Bounds from closed walks for the Hubbard model on the square lattice of staggered dimers at n = 1

Spin-½ electrons move on an infinite two-dimensional lattice with sites A and B in each cell. Each cell's bonds, with the far end's cell offset in brackets, are of three types:
  α (dimers): A–B, with t = 1
  β (between dimers): B–A(1,0), B–A(0,1), with t = 0.5
  γ (between dimers): B–A(1,1), with t = 0.5
Each site has four bonds.

  H = −Σ_bonds t T_ij + Σ_sites U d_i,

with T_ij = Σ_σ (c†_iσ c_jσ + h.c.), n_i = n_i↑ + n_i↓ and d_i = n_i↑ n_i↓. Here U = 10. There is n = 1 electron per site, and e is the ground-state energy per site. What do closed walks prove about e and ⟨d⟩?

Bounds are rounded outwards (lower ones down, upper ones up). Gaps come from the printed bounds, as does the percentage after “at least”, which is rounded down.

The Langer–Mattis bound. The lattice is bipartite, with A on one side and B on the other, so averaging over particle–hole conjugation makes every ⟨n_iσ⟩ = ½. Then b_iσ = (2n_i,−σ − 1)c_iσ has {b, b†} = 1 and ⟨{c, b†}⟩ = 0, so c and b obey Pauli's principle as two orbitals would. Since d = (c†b + b†c)/4 + n_σ/2, H is quadratic in them apart from U/4 per site, and a level ε of the hopping matrix gives the block [[ε, 1.25], [1.25, 0]] for each spin. Filling the negative levels gives
  e ≥ 2.5 − avg √(ε² + 6.25),
where avg is the mean over that matrix's spectrum. The Fermi sea in a staggered magnetic field ±Δ has ⟨d_i⟩ = ¼ − m_i², m_i being its staggered shift of ⟨n_i↑⟩. With |U|m² ≥ 2Δm − Δ²/|U|,
  e ≤ 2.5 + Δ²/10 − avg √(ε² + Δ²).

At wave vector k the levels solve ε² − 1.75 − 1.5 cos k₁ − 1.5 cos k₂ − cos(k₁ + k₂) − 0.5 cos(k₁ − k₂) = 0. Let w count the walks of j steps to each site, weighted by the product of their t. Then Σw², averaged over the start, is M_2j = avg ε^2j.
  From A (and likewise B), by j:
    1: 1 on B; 0.5 on B(−1,−1), B(−1,0), B(0,−1). Σw² = 1.75.
    2: 1.75 on A; 0.75 on A(−1,0), A(0,−1), A(0,1), A(1,0); 0.5 on A(−1,−1), A(1,1); 0.25 on A(−1,1), A(1,−1). Σw² = 5.9375.
    3: 2.75 on B; 2.125 on B(−1,−1), B(−1,0), B(0,−1); 1 on B(0,1), B(1,0); 0.625 on B(−2,−1), B(−1,−2), B(−1,1), B(1,−1); 0.5 on B(−2,0), B(0,−2), B(1,1); 0.25 on B(−2,−2); 0.125 on B(−2,1), B(1,−2). Σw² = 25.515625.
    4: 5.9375 on A; 3.75 on 4 sites; 2.875 on A(−1,−1), A(1,1); 2 on A(−1,1), A(1,−1); 0.8125 on 4 sites; 0.75 on 4 sites; 0.375 on 4 sites; 0.25 on A(−2,−2), A(2,2); 0.0625 on A(−2,2), A(2,−2). Σw² = 31135/256.
    5: 11.125 on B; 9.59375 on 3 sites; 5.96875 on B(0,1), B(1,0); 4.46875 on 4 sites; 3.875 on B(−2,0), B(0,−2); 3.75 on B(1,1); 2.4375 on B(−2,−2); 1.59375 on B(−2,1), B(1,−2); 1.1875 on B(0,2), B(2,0); 0.875 on B(1,2), B(2,1); 0.78125 on 4 sites; 0.59375 on B(−3,0), B(0,−3); 0.5 on B(−3,−2), B(−2,−3); 0.25 on 3 sites; 0.21875 on B(−3,1), B(1,−3); 0.125 on B(−3,−3); 0.03125 on B(−3,2), B(2,−3). Σw² ≈ 614.43.
Carried on to j = 6, this gives M_2 = 1.75, M_4 = 5.9375, M_6 = 25.515625, M_8 = 31135/256, M_10 ≈ 614.43 and M_12 ≈ 3222.6. Numbers marked ≈ are rounded from exact fractions, which the later steps use.

In x = ε², the square root has negative even derivatives and positive odd ones. So Gauss's quadrature overestimates its mean, and Radau's, with an extra node at x = 0, underestimates it.
  One Gauss node, at M_2: e ≥ 2.5 − √(1.75 + 6.25) ≥ −0.3285.
  One Radau node, at M_4/M_2 = 95/28 with weight M_2²/M_4 = 49/95, and Δ = 4.8: 2.5 + 2.304 − (46/95) × 4.8 − (49/95)√(95/28 + 23.04) gives e ≤ −0.1720.
More nodes are zeros of the orthogonal polynomials P_(j+1) = εP_j − a_j P_(j−1), with a_j = 1.75, 23/14, 1203/644, 140063/110676, ≈2.0087, ≈1.1647. An equation with ≈ has rounded coefficients, and the nodes solve the exact one. Each sum is of weight × square root, and its bound is certified from unrounded values.
  Gauss, to M_6: 368x² − 1936x + 1203 = 0 at 0.719894 and 4.540975; 0.730415 × 2.640056 + 0.269585 × 3.284962 ≈ 2.813913, so e ≥ −0.3140.
  Radau, to M_8, Δ = 4.8: 4812x² − 31405x + 36392 = 0 at 1.50658 and 5.01981; 0.27491 × 4.80000 + 0.53791 × 4.95445 + 0.18718 × 5.29715 ≈ 4.97614, so e ≤ −0.1721.
  Gauss, to M_10: x³ − 8.5351x² + 18.13x − 6.5665 ≈ 0 at 0.45409, 2.67490 and 5.40611; 0.56890 × 2.58923 + 0.30715 × 2.98746 + 0.12395 × 3.41410 ≈ 2.81379, so e ≥ −0.3138.
  Radau, to M_12, Δ = 4.8: x³ − 9.6998x² + 25.732x − 15.375 ≈ 0 at 0.84103, 3.27255 and 5.58625; 0.15750 × 4.80000 + 0.50585 × 4.88682 + 0.24032 × 5.12958 + 0.09633 × 5.35035 ≈ 4.97614, so e ≤ −0.1721.
Walks of 16, 24 or 32 steps give −0.3138 ≤ e ≤ −0.1721, in <0.1 s. By Radau's rule the lower formula is at most −0.3137.

Anderson's bound instead spreads one cell of H − μN over equivalent terms of an operator h on the sites A00 B00 A01 B01 A10 A11, numbered from 1, and takes its lowest level over all particle numbers. Sites are named by position, so B10 is site B of cell (1,0). The best weights, at μ = 5, round to
  h = −0.9 T_12 − 0.1 T_34 − 0.56 T_23 − 0.42 T_25 − 0.02 T_46 − 0.5 T_26 + 2.25 d_1 + 15.8 d_2 + 1.6 d_3 + 0.18 d_4 − 0.02 d_5 + 0.19 d_6 − 1.13 n_1 − 7.9 n_2 − 0.8 n_3 − 0.09 n_4 + 0.01 n_5 − 0.09 n_6.
With 0, 1, 2, … electrons the lowest levels are about 0.00, −8.11, −9.56, −10.34, −10.46, −10.563, −10.565, −10.563, −10.46, −10.33, −9.55, −8.11, 0.00. The proved minimum gives e ≥ [−10.5652 + 5 × 2]/2 = −0.2826. A separate certificate, not shown, has less rounded coefficients, and its own minimum over all particle numbers gives −0.2825.
Below, U varies, and the best bounds' gap is relative to |upper bound|.
U | Langer–Mattis | cluster | upper bound | gap
2.5 | −0.7323 | −0.8286 | −0.5779 | 27%
5 | −0.5172 | −0.5394 | −0.3297 | 57%
10 | −0.3138 | −0.2825 | −0.1721 | 64%
20 | −0.1696 | −0.1354 | −0.0871 | 55%
40 | −0.0868 | −0.0652 | −0.0436 | 50%
The cluster is better at U = 10, 20 and 40. At large U the two formulas tend to −3.5/|U| and −1.75/|U|.

At U = 10, a matrix-product state of bond dimension 120 on independent strips improves the upper bound to −0.2265, so at least 38% of the gap between the two 32-step bounds lies on the upper side. Thus −0.2825 ≤ e ≤ −0.2265. The lower bound comes from the separate certificate for the cluster. Since e is concave in U with slope ⟨d⟩, the chord to U = 20 gives ⟨d⟩ ≥ (−0.1354 + 0.2265)/10 ≥ 0.009, and that to U = 5 gives ⟨d⟩ ≤ (−0.2265 + 0.5172)/5 ≤ 0.059. Uncertified, the lower formula's slope is 0.026, and the best trial state has 0.021.